Temple's bound for H₆⁵⁺ as an uneven chain

Nuclei 1–6, each of charge 1, are fixed on the z axis at 0, 0.8, 2, 3.2, 4.4 and 5.2. An electron in ℝ³, at distances r₁, …, r₆ from them, has H = −½Δ − 1/r₁ − … − 1/r₆ in atomic units. We enclose its ground energy E from a trial function's mean ⟨H⟩ and variance σ².

Bounds are rounded outwards (lower ones down, upper ones up), and gaps come from the printed numbers. Each basis's ⟨H⟩ and Eckart's numerator are rounded up, and ρ and Eckart's denominator down.

The point group D∞h makes the sites within {1,6}, {2,5} and {3,4} equivalent. The distances, which the sums use unrounded, are
site | to 1 | to 2 | to 3 | to 4 | to 5 | to 6 | others' charge/distance, summed | ⟨H⟩ in its 1s orbital
1 | 0 | 0.8 | 2 | 3.2 | 4.4 | 5.2 | 2.48 | −2.50
2 | 0.8 | 0 | 1.2 | 2.4 | 3.6 | 4.4 | 3.01 | −2.87
3 | 2 | 1.2 | 0 | 1.2 | 2.4 | 3.2 | 2.90 | −3.02

The ground state has no node, so the group leaves it unchanged, and all trial functions below are invariant too. If ρ is at most the next level of that symmetry, then ⟨(H−E)(H−ρ)⟩ ≥ 0, so E ≥ ⟨H⟩ − σ²/(ρ − ⟨H⟩) once ⟨H⟩ < ρ. Birman–Schwinger with N Sturmian shells on each of the 6 sites and a bounded tail certifies these floors under the first three such levels:
N | lowest | second | third | time
2 | −4.45 | −3.98 | −3.16 | 40 ms
4 | −3.60 | −2.98 | −1.85 | 30 ms
6 | −3.48 | −2.75 | −1.64 | 40 ms
8 | −3.46 | −2.69 | −1.62 | 60 ms
12 | −3.45 | −2.66 | −1.61 | 0.1 s
20 | −3.438 | −2.648 | −1.600 | 0.6 s
So take ρ = −2.65.

As a first trial function u, add up
e^(−rᵢ²) + 2e^(−6rᵢ²) for i = 1,6;
7e^(−rᵢ²) + 4e^(−6rᵢ²) for i = 2,5;
e^(−0.2rᵢ²) + 10e^(−rᵢ²) + 6e^(−6rᵢ²) for i = 3,4.
With T = −½Δ and V = T − H, normalized u has ⟨T⟩ = 1.015, ⟨V⟩ = 4.441, ‖Tu‖² = 3.073, 2⟨Tu,Vu⟩ = 12.992 and ⟨V²⟩ = 22.288. So ⟨H⟩ is in [−3.427, −3.426] and σ² = ‖Hu‖² − ⟨H⟩² ≈ 3.073 − 12.992 + 22.288 − 11.739, from unrounded integrals, is at most 0.630, which gives E ≥ −3.427 − 0.630/0.776 ≥ −4.24.

Now give each site Gaussians with exponents 0.05×2.5ʲ, j = 0–31 for s, 1–10 for p, 1–6 for d and 2–4 for f, and keep their combinations of that symmetry; the interval integrals take 24 s. Temple uses the Ritz vector, and Lehmann's bound is Temple's maximized over the basis, which grows in j or in angular momentum, whichever gives the smaller σ². The split is the percentage of σ² within 0.08 of a site, from 0.08 to 0.8, and beyond 0.8 (uncertified).
basis | size | ⟨H⟩ | σ² ≤ | split | Temple | Lehmann | its gap/(−E)
s, j≤3 | 12 | −3.363 | 0.993 | 37/53/10 | −4.76 | −4.60 | 36%
s, j≤6 | 21 | −3.435 | 0.447 | 86/14/<1 | −4.01 | −3.94 | 15%
s, j≤10 | 33 | −3.436 | 0.0902 | 89/10/1 | −3.56 | −3.55 | 3.3%
s, j≤15 | 48 | −3.4365 | 0.0179 | 50/45/5 | −3.460 | −3.458 | 0.63%
s, j≤20 | 63 | −3.4365 | 0.0103 | 13/78/9 | −3.450 | −3.449 | 0.36%
sp, j≤20 | 93 | −3.43697 | 0.00345 | 26/63/11 | −3.4414 | −3.4411 | 0.12%
spd, j≤20 | 111 | −3.43711 | 0.000878 | 98/1/1 | −3.4383 | −3.4383 | 0.035%
spd, j≤25 | 126 | −3.437112 | 0.000108 | 82/12/6 | −3.43725 | −3.43725 | 0.0040%
spd, j≤31 | 144 | −3.4371120 | 2.68×10⁻⁵ | 26/51/23 | −3.437147 | −3.437143 | 0.00090%
spdf, j≤31 | 153 | −3.4371121 | 2.55×10⁻⁵ | 27/53/20 | −3.437145 | −3.437142 | 0.00087%
In the last row Temple's bound is 2.55×10⁻⁵/0.787 ≈ 3.2×10⁻⁵ under ⟨H⟩, and beats the Sturmian floor −3.438.

Raising the top exponent from 4.5×10⁶ to 4.4×10⁸ divides σ² by 8.1 and lifts Temple's bound by 0.0011, while the unrounded ⟨H⟩ moves by less than 10⁻⁹. A missing cusp costs variance in proportion to (charge × ψ)² at the site. The best ψ has |ψ| = 0.21 at {1,6}, |ψ| = 0.40 at {2,5} and |ψ| = 0.55 at {3,4}, which, counting every site, predicts shares of 9%, 31% and 60% (rounded to total 100%); within 0.08 of the sites, the row spd, j≤20 has 9%, 32% and 59%.

Leaving out some of the 153 functions moves the two unrounded bounds as follows:
left out | ⟨H⟩ rises by | Lehmann falls by
j>10 | 6.4×10⁻⁶ | 0.098
exponents up to 0.125 | 3.4×10⁻⁶ | 2.0×10⁻⁵
p | 2.6×10⁻⁵ | 0.0013
d | 2.3×10⁻⁵ | 0.00066
f | 8.3×10⁻⁸ | 5.2×10⁻⁷
those on {1,6} | 0.0014 | 0.0012
those on {2,5} | 0.0063 | 0.0096
those on {3,4} | 0.027 | 0.030

The second level's floor from N = 2, −3.98, is under E itself and can't serve as ρ. With ρ = −2.98 from N = 4, Temple's last gap would be 5.6×10⁻⁵ in place of 3.2×10⁻⁵. Ignoring symmetry, ρ couldn't exceed the first excited level, about −3.133 (uncertified), which would widen the gap at least 2.5-fold. Lehmann's method with two levels under ρ = −1.6 gives E ≥ −3.437125. Its floor for the second level of this symmetry, with the second Ritz value, puts that level in [−2.645254, −2.645216], which is [0.791858, 0.791909] above E. By Eckart's inequality, at most (⟨H⟩ − E)/(ρ − E) ≤ 1.3×10⁻⁵/0.787 ≤ 1.7×10⁻⁵ of the last Ritz vector's squared norm lies outside the true state. Altogether −3.437125 ≤ E ≤ −3.4371121.